Landau levels with both Rashba and Dresselhaus coupling

An electron in the continuum plane has H = ½π² + (σ_xπ_y − σ_yπ_x) + 0.8(σ_xπ_x − σ_yπ_y) − 0.2σ_z, with π = p + (−y, x) for a field B = 2, Pauli matrices σ and ħ = m = e = 1. With n the Landau index, the parity (−1)ⁿσ_z is conserved. Enclose E, the second Landau level of parity +1.

Bounds, including intermediate ones, are rounded outwards (lower ones down, upper ones up). Relative gaps and percentages come from the printed numbers.

The state (n, σ_z) has energy 2(n + ½) − 0.2σ_z. The Rashba term joins (n, ↑) to (n + 1, ↓), with the squared element 2·2·1²(n + 1) = 4(n + 1). The Dresselhaus term joins (n, ↓) to (n + 1, ↑), with 2.56(n + 1). The sector is a chain with energies aᵢ and bonds bᵢ from i to i + 1:
i | n, spin | aᵢ | bᵢ²
0 | 0, ↑ | 0.8 | 4
1 | 1, ↓ | 3.2 | 5.12
2 | 2, ↑ | 4.8 | 12
3 | 3, ↓ | 7.2 | 10.24
4 | 4, ↑ | 8.8 | 20
5 | 5, ↓ | 11.2 | 15.36
6 | 6, ↑ | 12.8 | 28
7 | 7, ↓ | 15.2 | 20.48
8 | 8, ↑ | 16.8 | 36
9 | 9, ↓ | 19.2 | 25.6
10 | 10, ↑ | 20.8 | 44
11 | 11, ↓ | 23.2 | 30.72

Cutting the chain gives upper bounds. For lower bounds, Cauchy–Schwarz trades each bond b of the tail for shifts −w and −b²/w of its two sites. If the tail then stays above ε, there are at most as many levels below ε as negative pivots dᵢ = aᵢ − ε − bᵢ²/dᵢ₊₁.

Keep 5 sites, with w alternating between 2.5 and 1.7 from b₄ on. Site 5 becomes 11.2 − 1.7 − 20/2.5 ≥ 1.50, and site 6 becomes 12.8 − 2.5 − 15.36/1.7 ≥ 1.26. Every two sites these rise by 0.80 and 0.99. At ε = 1.25:
  d₄ = 7.55 − 2.5 ≈ 5.05
  d₃ = 5.95 − 10.24/5.05 ≈ 3.9223
  d₂ = 3.55 − 12/3.9223 ≈ 0.4906
  d₁ = 1.95 − 5.12/0.4906 ≈ −8.49
  d₀ = −0.45 + 4/8.49 ≈ 0.021
With one negative pivot, E ≥ 1.25. The plain cut at ε = 1.44 has
  d₄ = 7.36
  d₃ = 5.76 − 10.24/7.36 ≈ 4.369
  d₂ = 3.36 − 12/4.369 ≈ 0.613
  d₁ = 1.76 − 5.12/0.613 ≈ −6.59
  d₀ = −0.64 + 4/6.59 ≈ −0.033
With two negative pivots, E ≤ 1.44.

Keep 10 sites, with w alternating between 1.5 and 2.2 from b₉ on. Site 10 becomes 20.8 − 2.2 − 25.6/1.5 ≥ 1.533333, and site 11 becomes 23.2 − 1.5 − 44/2.2 ≥ 1.700000. Every two sites these rise by 0.59 and 0.36. At ε = 1.264787:
  d₉ = 17.935213 − 1.5 ≈ 16.435213
  d₈ = 15.535213 − 36/16.435213 ≈ 13.344794
  d₇ = 13.935213 − 20.48/13.344794 ≈ 12.400532
  d₆ = 11.535213 − 28/12.400532 ≈ 9.2772454
  d₅ = 9.935213 − 15.36/9.2772454 ≈ 8.27954913
  d₄ = 7.535213 − 20/8.27954913 ≈ 5.1196225269
  d₃ = 5.935213 − 10.24/5.1196225269 ≈ 3.9350655387
  d₂ = 3.535213 − 12/3.9350655387 ≈ 0.485708517
  d₁ = 1.935213 − 5.12/0.485708517 ≈ −8.6060887
  d₀ = −0.464787 + 4/8.6060887 ≈ 0.00000022
With one negative pivot, E ≥ 1.264787. The plain cut at ε = 1.264807 has
  d₉ = 17.935193
  d₈ = 15.535193 − 36/17.935193 ≈ 13.527966
  d₇ = 13.935193 − 20.48/13.527966 ≈ 12.4212921
  d₆ = 11.535193 − 28/12.4212921 ≈ 9.28099917
  d₅ = 9.935193 − 15.36/9.28099917 ≈ 8.28019878
  d₄ = 7.535193 − 20/8.28019878 ≈ 5.11979205
  d₃ = 5.935193 − 10.24/5.11979205 ≈ 3.93511177
  d₂ = 3.535193 − 12/3.93511177 ≈ 0.48572434
  d₁ = 1.935193 − 5.12/0.48572434 ≈ −8.605765
  d₀ = −0.464807 + 4/8.605765 ≈ −0.0000023
With two negative pivots, E ≤ 1.264807.

In exact arithmetic, with gaps relative to the cyclotron energy 2:
sites | first w | lower | upper | relative gap | seconds
2 | 2.9 | 0.1 | 4.4 | 2.2 | 0.03
3 | 3.3 | 1.1 | 2.8 | 0.85 | 0.04
4 | 2.1 | 1.23 | 1.73 | 0.25 | 0.04
5 | 2.5 | 1.25 | 1.44 | 0.095 | 0.03
6 | 1.7 | 1.263 | 1.303 | 0.020 | 0.04
8 | 1.6 | 1.2647 | 1.2661 | 7.0e-4 | 0.04
10 | 1.5 | 1.264787 | 1.264807 | 1.0e-5 | 0.03
12 | 1.5 | 1.26478744 | 1.26478763 | 9.5e-8 | 0.03

The eigenstate's weights on sites 0 to 9 are about 0.2766, 0.0149, 0.3242, 0.2513, 0.0982, 0.0286, 0.0051, 9.3e-4, 1.1e-4 and 1.4e-5 (uncertified). They give ⟨σ_z⟩ ≈ 0.408. Second-order perturbation theory from site 1 gives 3.2 + 4/2.4 − 5.12/1.6 ≈ 1.667, which is above the best upper bound by 20% of 2.

The first three levels of each parity:
parity | level | lower | upper
+1 | 1 | −0.75037 | −0.75036
+1 | 2 | 1.26478 | 1.26479
+1 | 3 | 3.55249 | 3.55250
−1 | 1 | −0.53201 | −0.53200
−1 | 2 | 1.47972 | 1.47973
−1 | 3 | 3.15698 | 3.15699
The ground level has parity +1, and the first gap lies between 0.21835 and 0.21837, against 0.4 without spin–orbit coupling.